Bounds on the magnetization curve of the spin-1/2 Heisenberg antiferromagnet on the stacked Lieb lattice, J = (1/3, 1, 2/3)

Spins 1/2 sit on the infinite stacked Lieb lattice (identical layers directly above each other). Its 3D cell has three sites (A, B1, B2), and B1(0,1,0) is B1 shifted by (0,1,0) cells. Each cell's seven bonds form three symmetry classes:
class 1, J₁ = 1/3: A–B1, A–B1(0,1,0), A–B2, A–B2(1,0,0) (in a layer, making sheets)
class 2, J₂ = 1: A–A(0,0,1) (between layers, making chains)
class 3, J₃ = 2/3: B1–B1(0,0,1), B2–B2(0,0,1) (between layers, making chains)
H = Σ J Sᵢ·Sⱼ − h Σ Sᶻᵢ counts each bond once, with ħ = 1. Bound the ground-state energy per site e at every h ≥ 0, and the field h* at which all spins become polarized.

Decimal bounds and ranges are rounded outwards (lower ends down, upper ends up). Gaps and the trial energy's size come from the rounded bounds.

Let c₁, c₂, c₃ be the mean of ⟨S·S⟩ over each class, and m that of ⟨Sᶻ⟩, which by site letter is m = (1/3)m(A) + (2/3)m(B). Then e = (4/9)c₁ + (1/3)c₂ + (4/9)c₃ − hm. A piece with total spin T has Tᶻ ≤ T, so any rising line under its levels, plotted against T, is an operator inequality in Tᶻ. Averaged over the piece's symmetry copies, it holds for these means in any state. S₁, S₂, … are a piece's spins as listed, and a sum of spins shares its letter with its quantum number.

The bond A–B1 has levels −3/4, 1/4 at T = 0, 1, so c₁ ≥ max[−3/4, m(A) + m(B) − 3/4].
The bond A–A(0,0,1) likewise gives c₂ ≥ max[−3/4, 2m(A) − 3/4].
The bond B1–B1(0,0,1) likewise gives c₃ ≥ max[−3/4, 2m(B) − 3/4].
(a) On the six-arm star {A, B1, B2, A(0,0,1), A(0,0,−1), B1(0,1,0), B2(1,0,0)}, K = S₂+…+S₇ and T = S₁+K give S₁·K = (1/2)T(T+1) − (1/2)K(K+1) − 3/8. Its lowest level for each T is −1, −3/2, −2, 3/2 at T = 1/2, 3/2, 5/2, 7/2, and Tᶻ averages to 3m(A) + 4m(B). So
  4c₁ + 2c₂ ≥ max[−2, (21/2)m(A) + 14m(B) − 43/4].
(b) On the four-arm star {A, B1, B2, B1(0,1,0), B2(1,0,0)}, K = S₂+S₃+S₄+S₅ and T = S₁+K give S₁·K = (1/2)T(T+1) − (1/2)K(K+1) − 3/8. Its lowest level for each T is −1, −3/2, 1 at T = 1/2, 3/2, 5/2, and Tᶻ averages to m(A) + 4m(B). So
  4c₁ ≥ max[−3/2, (5/2)m(A) + 10m(B) − 21/4].
(c) On the three-arm star {B1, A, B1(0,0,1), B1(0,0,−1)}, K = S₂+S₃+S₄ and T = S₁+K give S₁·K = (1/2)T(T+1) − (1/2)K(K+1) − 3/8. Its lowest level for each T is −3/4, −5/4, 3/4 at T = 0, 1, 2, and Tᶻ averages to m(A) + 3m(B). So
  c₁ + 2c₃ ≥ max[−5/4, 2m(A) + 6m(B) − 13/4].
(d) On the two-arm star {A, A(0,0,1), A(0,0,−1)}, K = S₂+S₃ and T = S₁+K give S₁·K = (1/2)T(T+1) − (1/2)K(K+1) − 3/8. Its lowest level for each T is −1, 1/2 at T = 1/2, 3/2, and Tᶻ averages to 3m(A). So
  2c₂ ≥ max[−1, (9/2)m(A) − 7/4].

Minimizing e under these, with c₁ ≤ 1/4, c₂ ≤ 1/4, c₃ ≤ 1/4, |m(A)| ≤ 1/2 and |m(B)| ≤ 1/2, gives a broken line:
h | optimal c₁, c₂, c₃ | optimal m(A), m(B) | e ≥
0 to 8/9 | −1/4, −1/2, −1/2 | 1/8, 1/8 | −1/2 − (1/8)h
8/9 to 14/9 | −13/36, −5/18, −4/9 | 17/72, 11/72 | −73/162 − (13/72)h
14/9 to 2 | −1/4, −1/2, 0 | 1/8, 3/8 | −5/18 − (7/24)h
2 to 26/9 | −7/32, −1/2, 1/16 | 1/8, 13/32 | −17/72 − (5/16)h
above 26/9 | 1/4, 1/4, 1/4 | 1/2, 1/2 | 11/36 − (1/2)h
As e is concave in h, and its slope is at least −1/2, only the corners need proof, each by a positive combination of the inequalities:
  h = 0: e = (1/9)(2c₁ + c₂) + (2/9)(c₁ + 2c₃) + (2/9)c₂ ≥ −1/9 − 5/18 − 1/9 = −1/2
  h = 8/9: e = (4/27)(c₂ − 2m(A)) + (8/27)(c₃ − 2m(B)) + (5/27)(2c₁ + c₂) + (2/27)(c₁ + 2c₃) ≥ −1/9 − 2/9 − 5/27 − 5/54 = −11/18
  h = 14/9: e = (4/27)(c₁ − m(A) − m(B)) + (5/27)(c₂ − 2m(A)) + (4/9)(c₃ − 2m(B)) + (4/27)(2c₁ + c₂) ≥ −1/9 − 5/36 − 1/3 − 4/27 = −79/108
  h = 2: e = (4/9)(c₁ − m(A) − m(B)) + (1/9)(c₂ − 2m(A)) + (4/9)(c₃ − 2m(B)) + (2/9)c₂ ≥ −1/3 − 1/12 − 1/3 − 1/9 = −31/36
  h = 26/9: e = (4/81)(c₁ − m(A) − m(B)) + (1/3)(c₂ − 2m(A)) + (4/9)(c₃ − 2m(B)) + (4/81)(8c₁ − 5m(A) − 20m(B)) ≥ −1/27 − 1/4 − 1/3 − 14/27 = −41/36

Trial states give upper bounds. In the cone state the spins have azimuth 0° at A, 180° at B1, 180° at B2, advancing by 0°, 0° and 180° per cell along the axes, and one polar angle θ. So e ≤ −(11/36) sin²θ + (11/36) cos²θ − (1/2)h cos θ, which is least at cos θ = (9/22)h, up to 1.
State 1 has all spins up: c₁ = 1/4, c₂ = 1/4, c₃ = 1/4 and m = 1/2, so e ≤ 11/36 − (1/2)h.

The pieces are added one at a time below. Gaps are relative to 0.305, the size of the trial energy at h = 0. The last column is what the inequalities allow once e is at most the trial energy, before that is rounded.
h | e ≥ from bonds | with (a) | with (b) | with (c) | with (d) | e ≤ | gap | m over its saturated value
0 | −0.917 | −0.639 | −0.639 | −0.556 | −0.500 | −0.305 (cone) | 64% | ≤ 0.55
0.5 | −0.917 | −0.639 | −0.639 | −0.587 | −0.563 | −0.331 (cone) | 76% | ≤ 0.68
1 | −0.917 | −0.674 | −0.667 | −0.632 | −0.632 | −0.407 (cone) | 74% | ≤ 0.78
1.5 | −0.917 | −0.726 | −0.723 | −0.722 | −0.722 | −0.535 (cone) | 61% | 0.04 to 0.87
2 | −0.917 | −0.889 | −0.868 | −0.868 | −0.862 | −0.714 (cone) | 49% | 0.21 to 0.96
2.5 | −1.084 | −1.066 | −1.021 | −1.021 | −1.018 | −0.944 (state 1) | 24% | 0.45 to 1.00

Above h = 26/9 the lower bound equals the polarized state's energy, so h* ≤ 26/9. The cone is lower than that state up to h = 22/9. Small tilts εu, with u = 4, −1, −1 on A, B1, B2 and reversed with each step along the third axis, do better. As Σ(uᵢ − uⱼ)² is 100, 64 and 8 by class, they change a cell's energy by ε²/2 times hΣSᵢuᵢ² − ΣJSᵢSⱼ(uᵢ − uⱼ)² = 9h − 77/3, which is negative for h < 77/27. So 2.851 ≤ h* ≤ 2.889.